Consistent marginals for a spin-(½, 1, ½, 1, ½) Heisenberg strip with five sites and one heptagon per cell

Each cell n ∈ ℤ has spins aₙ, bₙ, cₙ, dₙ and fₙ of lengths ½, 1, ½, 1 and ½ (ħ = 1), and

H = Σₙ [−aₙ·bₙ + 1.5 (aₙ·cₙ + fₙ·aₙ₊₁ + bₙ·dₙ + dₙ·bₙ₊₁ + cₙ·fₙ)].

Bound the ground-state energy per cell, e, by requiring a cluster's density matrix to look translation invariant.

Gaps and percentages come from the printed, rounded numbers.

On the consecutive sites c₁, d₁, f₁, a₂, b₂, c₂, d₂, f₂ (written c₁…f₂), sharing each term equally among its copies gives

K = −a₂·b₂ + (3/2) (a₂·c₂ + f₁·a₂ + b₂·d₂ + d₁·b₂) + (3/4) (c₁·f₁ + c₂·f₂),

whose translates add up to H. The lowest sectors of K begin at −6.857 for total spin ½ (43 multiplets), −6.665 for 3/2 (59) and −5.944 for 5/2 (46). So e ≥ −6.857 (bounds are verified and rounded outwards). Averaged over translations, the true state has the same reduced density matrix (marginal) on c₁d₁f₁ and c₂d₂f₂, and minimizing ⟨K⟩ under that condition raises the bound to −6.697. To see what matters, each row below requires one more operator to have the same mean on all its copies in the cluster. Each was picked for its gain and simplicity, from up to 13 tried at that step.

operator | copies' means in the previous optimal density matrix | e ≥ | part of the full gain so far
cₙ·dₙ | −0.47, 0.31 | −6.705 | 95%
dₙ·fₙ | 0.08, −0.07 | −6.697 | 100%

The multipliers of these conditions add terms that cancel between translates. Rounded, they give the certificate

K′ = −a₂·b₂ + 1.5 a₂·c₂ + 1.5 f₁·a₂ + 1.5 b₂·d₂ + 1.5 d₁·b₂ + 0.75 c₁·f₁ + 0.75 c₂·f₂ − 0.12 c₁·d₁ + 0.12 c₂·d₂ + 0.12 d₁·f₁ − 0.12 d₂·f₂.

The lowest sectors of K′ begin at −6.688 for total spin ½, −6.70004 for 3/2 and −5.951 for 5/2. So e ≥ −6.701. The last row's −6.697 uses the multipliers before rounding, in a separate certificate.

Matrix-product states of bond dimension χ give e ≤ −5.034 (χ = 2), −6.073 (χ = 4), −6.161 (χ = 8), −6.271 (χ = 16) and −6.289 (χ = 32). The best product state found has −4.349, so the correlation energy is about 1.940. The table's three lower bounds impose no condition, equal means for the terms of H, and equal marginals. The gap from the third to −6.289 is given relative to the correlation energy.

best cluster tried of each length | states | no condition | terms of H | marginals | gap | time
a₁…b₂ | 432 | −6.998 | −6.998 | −6.998 | 37% | 0.2 s
c₁…f₂ | 864 | −6.857 | −6.857 | −6.697 | 21% | 0.4 s
a₁…d₂ | 2592 | −6.730 | −6.700 | −6.688 | 21% | 2 s
a₁…f₂ | 5184 | −6.967 | −6.696 | −6.685 | 20% | 6 s

Hence −6.685 ≤ e ≤ −6.289. The lower bound comes from the marginals on a₁…f₂, by a separate certificate that is not printed. On a₁…f₂, operators outside H close 3% of the gap left at −6.696.

uncertified mean | optimum on 8 spins | on 10 | trial state
aₙ·bₙ | 0.178 | 0.158 | 0.183
aₙ·cₙ | −0.448 | −0.461 | −0.431
fₙ·aₙ₊₁ | −0.448 | −0.461 | −0.431
bₙ·dₙ | −1.490 | −1.488 | −1.387
dₙ·bₙ₊₁ | −1.490 | −1.488 | −1.387
cₙ·fₙ | −0.470 | −0.455 | −0.436
cₙ·dₙ | 0.041 | 0.054 | 0.052
dₙ·fₙ | 0.041 | 0.054 | 0.052

The optimum has entropy 2.58 bits on c₁…f₂ but 2.87 on c₁d₁f₁, a drop that no translation-invariant state can have. On a₁…f₂ the drop is 3.3 bits.

With coefficient g on O = aₙ·cₙ + fₙ·aₙ₊₁ + bₙ·dₙ + dₙ·bₙ₊₁ + cₙ·fₙ, equal marginals within a₁…f₂ and freshly optimized trial states with χ ≤ 16 give:

g | e ≥ | e ≤ | product state | gap | ⟨O⟩ at the optimum | in the trial state
0.375 | −1.897 | −1.814 | −1.426 | 21% | −4.007 | −3.715
0.75 | −3.452 | −3.259 | −2.382 | 22% | −4.240 | −3.944
1.5 | −6.685 | −6.271 | −4.349 | 22% | −4.351 | −4.059
2.25 | −9.960 | −9.329 | −6.356 | 21% | −4.378 | −4.089
3 | −13.248 | −12.400 | −8.383 | 21% | −4.388 | −4.100